Quantum bond vibrations in a C₂₈H₁₆ skeleton with seven six-membered rings

In a Su–Schrieffer–Heeger model without Coulomb terms, 28 π electrons in all, each of spin ½, move on 28 carbon atoms, bonded along 1–2–3–4–5–6–7–8–3, 1–16–15–4, 5–12–13–14–15, 6–9–10–11–12, 9–20–21–22–23–24–19–20, 10–17–18–19, 21–28–27–26–25–22. The one-electron matrix h has −t on each of the 34 bonds, and each t is the coordinate of its own untruncated oscillator, with the potential (t − 1)²/κ and the quantum ω. In units of an unstrained bond's hopping, κ = 0.5 and ω = 0.05. Enclose the ground energy E, counted from the free oscillators' zero-point energy.

Bounds are rounded outwards (lower ones down, upper ones up), and both terms of a bond's energy are rounded so as to lower it. The tables' gaps come from the printed numbers.

At t = 1, det(x + h) = (x − 1)²(x + 1)²(x² − 2)(x²² − 30x²⁰ + 384x¹⁸ − 2751x¹⁶ + 12163x¹⁴ − 34511x¹² + 63320x¹⁰ − 73890x⁸ + 52574x⁶ − 21116x⁴ + 4176x² − 288). The occupied Hückel levels are −2.614, −2.410, −2.104, −1.840, −1.792, −1.530, −1.414, −1.243, −1.168, −1.000, −1.000, −0.721, −0.655, −0.371, which before rounding give −39.722. A Lewis structure that doubles 1–16, 2–3, 4–15, 5–6, 7–8, 9–20, 10–17, 11–12, 13–14, 18–19, 21–28, 22–25, 23–24, 26–27, at t = 1.5, gives E ≤ −14·2.5 = −35.

At any geometry the electrons' energy is at least −tr|X|, with X = h − μ, and tr|X| ≤ tr(A + XA⁻¹X)/2 for every matrix A > 0. That is quadratic in the t's, so H lies above a set of softened harmonic oscillators. For μ = 0 and a diagonal A, each atom adds −A/2. A bond gains −ct², with c the mean of 1/A on its two atoms, and its ground energy is −c/(1 − κc) + (ω/2)(√(1 − κc) − 1).
A = 2.1, as in McClelland's bound, gives E ≥ −28·1.05 − 34(0.625 + 0.0032) = −50.7588. Better, take A = 1.9 on the 16 atoms with two bonds and 2.3 on the twelve atoms with three bonds:
nine bonds of type 2–2: c = 10/19, 1 − κc = 14/19, energy −0.7143 − 0.0036
14 bonds of type 2–3: c = 210/437, 1 − κc = 332/437, energy −0.6326 − 0.0033
eleven bonds of type 3–3: c = 10/23, 1 − κc = 18/23, energy −0.5556 − 0.0029
So E ≥ −(16·1.9 + 12·2.3)/2 − 9·0.7179 − 14·0.6359 − 11·0.5585 = −50.5072.

From above, relaxing the bonds to t = 1 + κp, with p the bond order, moves the levels to −3.33, −3.09, −2.72, −2.39, −2.33, −2.00, −1.82, −1.62, −1.50, −1.35, −1.27, −0.98, −0.88, −0.54, at an elastic cost of 5.969. From the unrounded levels, that determinant gives E ≤ −45.673, and mixing in states with one phonon and one electron–hole pair gives E ≤ −45.715 (40 ms). The unrounded levels' HOMO–LUMO gap goes from 0.741 to 1.073. The tables give upper minus lower bound relative to the upper bound's gain over Hückel, here 5.993. The choice A = |X|, with μ at the Fermi level, makes the inequality exact at one geometry. At the relaxed one its diagonal is 1.78, 1.68, 2.05, 2.01, 2.00, 2.00, 1.72, 1.70, 1.96, 2.06, 1.61, 2.05, 1.71, 1.71, 2.04, 1.68, 1.71, 1.72, 2.03, 1.97, 2.02, 2.05, 1.71, 1.72, 1.71, 1.77, 1.76, 1.72. The first two rows are worked above, and each later bound is a separate certificate with a full matrix A.
A | E ≥ | gap
a number | −50.7588 | 84%
by number of bonds | −50.5072 | 80%
|X| with every t ≈ 1.29 | −45.912 | 3.3%
|X| at the relaxed geometry | −45.835 | 2.0%
optimized (10 ms) | −45.834 | 2.0%

At the relaxed geometry the comparison potential touches the true one and is convex, so for classical nuclei that geometry is the global minimum (to 10⁻⁶ in energy). The optimized A leaves frequencies of 0.72 to 0.88 times ω. Against the determinant it loses 0.161, 0.49% of that in the potential's minimum and 99.51% in zero-point energy, while the phonon admixture gains 0.042. Uncertified:
bonds | Hückel p | relaxed t | mean t in the lower bound
1–2 | 0.68 | 1.34 | 1.34
1–16 | 0.66 | 1.33 | 1.33
2–3, 10–11, 21–28 | 0.58 | 1.29 | 1.29
3–4 | 0.52 | 1.27 | 1.27
3–8, 10–17, 18–19, 19–24, 22–23 | 0.52 | 1.25 | 1.25
4–5 | 0.54 | 1.26 | 1.26
4–15 | 0.52 | 1.26 | 1.26
5–6 | 0.55 | 1.28 | 1.28
5–12 | 0.49 | 1.25 | 1.25
6–7 | 0.53 | 1.25 | 1.25
6–9 | 0.51 | 1.26 | 1.25
7–8, 17–18, 23–24 | 0.76 | 1.39 | 1.39
9–10 | 0.53 | 1.27 | 1.27
9–20 | 0.51 | 1.25 | 1.25
11–12 | 0.63 | 1.33 | 1.32
12–13, 14–15 | 0.50 | 1.23 | 1.23
13–14 | 0.78 | 1.41 | 1.40
15–16 | 0.60 | 1.31 | 1.31
19–20 | 0.57 | 1.30 | 1.29
20–21 | 0.48 | 1.23 | 1.23
21–22 | 0.53 | 1.28 | 1.27
22–25 | 0.57 | 1.28 | 1.28
25–26, 27–28 | 0.71 | 1.36 | 1.36
26–27 | 0.62 | 1.30 | 1.30

one change | range of relaxed t | E ≥, relaxed A | E ≥, optimized A | E ≤ | gap
ω = 0.03 | as above | −45.770 | −45.770 | −45.699 | 1.2%
ω = 0.3 | as above | −46.640 | −46.614 | −45.897 | 12%
ω = 0.5 | as above | −47.285 | −47.216 | −46.014 | 19%
ω = 1 | as above | −48.896 | −48.653 | −46.246 | 37%
κ = 0.1 | 1.05 to 1.08 | −40.947 | −40.947 | −40.919 | 2.3%
κ = 0.2 | 1.10 to 1.16 | −42.170 | −42.170 | −42.118 | 2.2%
κ = 0.3 | 1.14 to 1.24 | −43.392 | −43.392 | −43.316 | 2.1%
κ = 1.2 | 1.49 to 2.02 | −54.389 | −54.386 | −54.145 | 1.7%
κ = 1.5 | 1.57 to 2.30 | −58.067 | −58.063 | −57.778 | 1.6%